Closed-form bounds for benzocyclobutadiene in the Hubbard model

The molecule is C₈H₆, with the SMILES C1=Cc2ccccc21. Its eight carbons, numbered in that order, have one π orbital each, and the nine bonds are 1–2–…–8, 1–8 and 3–8. The Hamiltonian is H = −t Σ hᵢⱼ + U Σ nᵢ↑nᵢ↓, where hᵢⱼ = Σσ (c†ᵢσ cⱼσ + h.c.) hops along a bond. Here t = 1 and U = 2.4, so energies are in units of t.

We bracket E₀, the lowest energy of this finite lattice model with eight π electrons, from the bond graph and its spectrum. Working figures are rounded, while bounds come from interval arithmetic.

Bounds are rounded outwards (lower ones down, upper ones up), and working figures to the nearest. Gaps and percentages come from the printed bounds.

The graph is bipartite, with the four atoms 1, 3, 5 and 7 on one sublattice and four on the other, so by Lieb's theorem the ground state has spin 0. Its adjacency matrix A has no zero eigenvalues, and the eigenvalues are ±x, where y = x² solves y⁴ − 9y³ + 22y² − 16y + 1 = 0. So x = 2.3557, 1.4773, 1.0953 and 0.2624. Dropping the repulsion gives E₀ ≥ −2Σx ≥ −10.382.

At half filling the repulsion equals 1.2Σ(nᵢ − 1)². Shared equally among each atom's bonds, it leaves 9 dimers, whose lowest states are singlets at w/2 − √(w²/4 + 4), with w the mean of 2.4/degree over the two ends.

degrees | bonds | w | energy ≥
2 and 2 | 4 | 6/5 | −1.4881
2 and 3 | 4 | 1 | −1.5616
3 and 3 | 1 | 4/5 | −1.6397

These add up to −13.8385, worse than dropping the repulsion. Give each atom all of its repulsion and half of each hop. Its d neighbours act as one orbital with hopping √d/2, so that star's lowest energy is 0.6 − √(0.36 + d). With six of degree 2 and two of degree 3, E₀ ≥ −6×0.9363 − 2×1.2331 = −8.0840.

Langer and Mattis's bound splits H − 4.8 by spin, into two copies of Tσ + 0.6Σsᵢ(nᵢσ − ½), where Tσ is one spin's hopping and sᵢ = 2nᵢ,−σ − 1 = ±1 is conserved. With s the diagonal matrix of those signs, each is at least −½tr√(A² + 0.36 − 0.6(As + sA)). Changing sign on one sublattice reverses only the last term, so by concavity it can be dropped:
E₀ ≥ 4.8 − tr√(A² + 0.36) ≈ 4.8 − 2(2.4309 + 1.5945 + 1.2489 + 0.6549) = −7.0584, and the certified bound is E₀ ≥ −7.059.

For upper bounds, let the two spins fill the negative levels of −A with opposite staggered potentials ±Δ. At Δ = 0.6, with ω = √(x² + Δ²), each eigenvalue ±x contributes −x²/ω to the hopping energy and Δ/ω to the total staggered moment.

x | eigenvalues | ω | x²/ω | Δ/ω
2.3557 | 2 | 2.431 | 2.283 | 0.247
1.4773 | 2 | 1.594 | 1.369 | 0.376
1.0953 | 2 | 1.249 | 0.961 | 0.480
0.2624 | 2 | 0.655 | 0.105 | 0.916

The hopping energy is −9.436, and the moment per atom is m = 0.5048. Each atom's double occupancy is (1 − mᵢ²)/4, and uneven moments only lower the total, so this spin-density wave's repulsion is at most 4.8(1 − m²) ≈ 3.577, and E₀ ≤ −5.858. A self-consistent unrestricted determinant reaches −5.884, with |n↑ − n↓| = 0.66 (1, 2), 0.45 (3, 8) and 0.43 (4, 5, 6, 7) on the atoms in brackets.

The free determinant Φ can also be mixed with Σ(nᵢ↑ − ½)(nᵢ↓ − ½)Φ. Φ's bond orders pᵢⱼ = (sign A)ᵢⱼ are 0.897 (1–2), 0.215 (1–8), 0.728 (3–4), 0.550 (3–8), 0.563 (4–5) and 0.732 (5–6) up to symmetry. Before rounding, they have Σp⁴ = 1.855 over all pairs and Σp³ = 2.430 over bonds. By Wick's theorem the new state has norm² v = (8 + 2×1.855)/16 = 0.732, and lies (10.381 + 2×2.430)/(4v) = 5.205 above Φ. This two-state mixture has about −5.581 + 2.6025 − √(2.6025² + 5.76v), and gives E₀ ≤ −6.293.

With the two-state mixture, −7.059 ≤ E₀ ≤ −6.293, a gap of 12% of that state's binding energy from separate atoms. The ground state is also a trial state at any other U′, with energy E₀ + (U′ − 2.4)D, where D = Σ⟨nᵢ↑nᵢ↓⟩. Langer and Mattis's bound is −9.470 at U′ = 0.5 and −4.557 at U′ = 6, so (−4.557 + 6.293)/3.6 ≤ D ≤ (−6.293 + 9.470)/1.9. The mean double occupancy D/8 therefore lies between 0.060 and 0.210.